Extinction rate of an epidemic with a latent stage

Each site of an infinite chain is empty (0) or holds a particle (exposed, E, or infectious, I). Strings of adjacent sites change as follows:
I → 0 at rate 1
E → I at rate 0.75
I0 → IE and 0I → EI at rate 0.5 each
E0 → 0E and 0E → E0 at rate 1 each
IE → II and EI → II at rate 0.5 each
Bound the gap α above the empty state: the supremum of the rates at which the mean particle number decays exponentially from every finite start.

Bounds are rounded outwards (lower ones down, upper ones up). The percentage width comes from the printed bounds.

Let [w] count the occurrences of a pattern w, with * for any site, and let a prime denote the expected rate of change. Empty sites can be eliminated, as in [E0] = [E] − [EE] − [EI]. Then
[E]′ = −0.75[E] + [I] − [EI] − [IE] − [II]
[I]′ = 0.75[E] − [I] + 0.5[EI] + 0.5[IE]
[EE]′ = −3.5[EE] + 2[E*E] + 0.5[E*I] − 2[EIE] − 0.5[EII] + 0.5[I*E] − 0.5[IIE]
[EI]′ = 0.5[I] + 0.75[EE] − 3.75[EI] − 0.5[II] + [E*I] + 0.5[EEI] − [EII] + 0.5[I*I] − 0.5[III]
[IE]′ = 0.5[I] + 0.75[EE] − 3.75[IE] − 0.5[II] + [I*E] + 0.5[I*I] + 0.5[IEE] − [IIE] − 0.5[III]
[II]′ = 1.25[EI] + 1.25[IE] − 2[II] + [IEI]

Lower bounds. These equations need not close. It is enough to find a combination F, at least a multiple of the particle number, with F′ ≤ −γF in every finite configuration; then α ≥ γ.
- F = [E] + [I] has F′ = −0.5[EI] − 0.5[IE] − [II]. On the configurations E, I, EE, EI, IE, II, −F′/F is 0, 0, 0, 0.25, 0.25, 0.50. In general −F′ = 0.5[EI] + 0.5[IE] + [II] ≥ 0, which does not show decay.
- F = 100[E] + 82[I] − 13[EE] − 29[EI] − 29[IE] − 38[II] = 80[E] + 44[I] + 20[0E] + 29[0I] + 7[EE] + 9[I0] has F′ = −13.5[E] − 11[I] + 2[EE] + 2.25[EI] + 2.25[IE] + 5[II] − 26[E*E] − 35.5[E*I] − 14.5[EEI] + 26[EIE] + 35.5[EII] − 35.5[I*E] − 29[I*I] − 14.5[IEE] − 38[IEI] + 35.5[IIE] + 29[III]. On the configurations E, I, EE, EI, IE, II, −F′/F is 0.14, 0.13, 0.13, 0.15, 0.15, 0.13. In general −F′ − 0.13F = 0.28[I] + 0.06[0I] + 0.69[EE] + 2.08[EI] + 2.02[IE] + 0.5[0E0] + 26[E0E] + 35.5[E0I] + 25.5[EEE] + 49.5[EEI] + 35.5[I0E] + 29[I0I] + 49.5[IEE] + 66.5[IEI] ≥ 0, so α ≥ 0.13.

Upper bounds. Ending the process once its particles span more than 2 sites only speeds the decay. The shapes E, I, EE, EI, IE, II then have the generator G = [[−0.75,0.75,0,0,0,0], [0,−2,0,0.5,0.5,0], [0,0,−3.5,0.75,0.75,0], [1,0,0,−3.75,0,1.25], [1,0,0,0,−3.75,1.25], [0,2,0,0,0,−3]]. The vector f = (40, 11, 8, 16, 16, 9) has −Gf = (21.75, 6, 4, 8.75, 8.75, 5) ≤ 0.556f, so α ≤ 0.556. Widths 1, 2, 3, 5, 7 with f optimized give 0.750, 0.545, 0.432, 0.312, 0.254 (the last in 2 s).

An F with F′ ≥ −γF likewise gives α ≤ γ. Linear programs over the patterns up to each length, verified in integers, give:
length | α ≥ | α ≤ | seconds
1 | none | 1.00 | 0.2
2 | 0.137 | 0.484 | 0.2
3 | 0.167 | 0.344 | 0.3
4 | 0.178 | 0.285 | 0.7
5 | 0.183 | 0.251 | 7

So 0.183 ≤ α ≤ 0.251, a width of 27% of the upper bound. Of the lengths tried, 2 is the first to prove exponential extinction.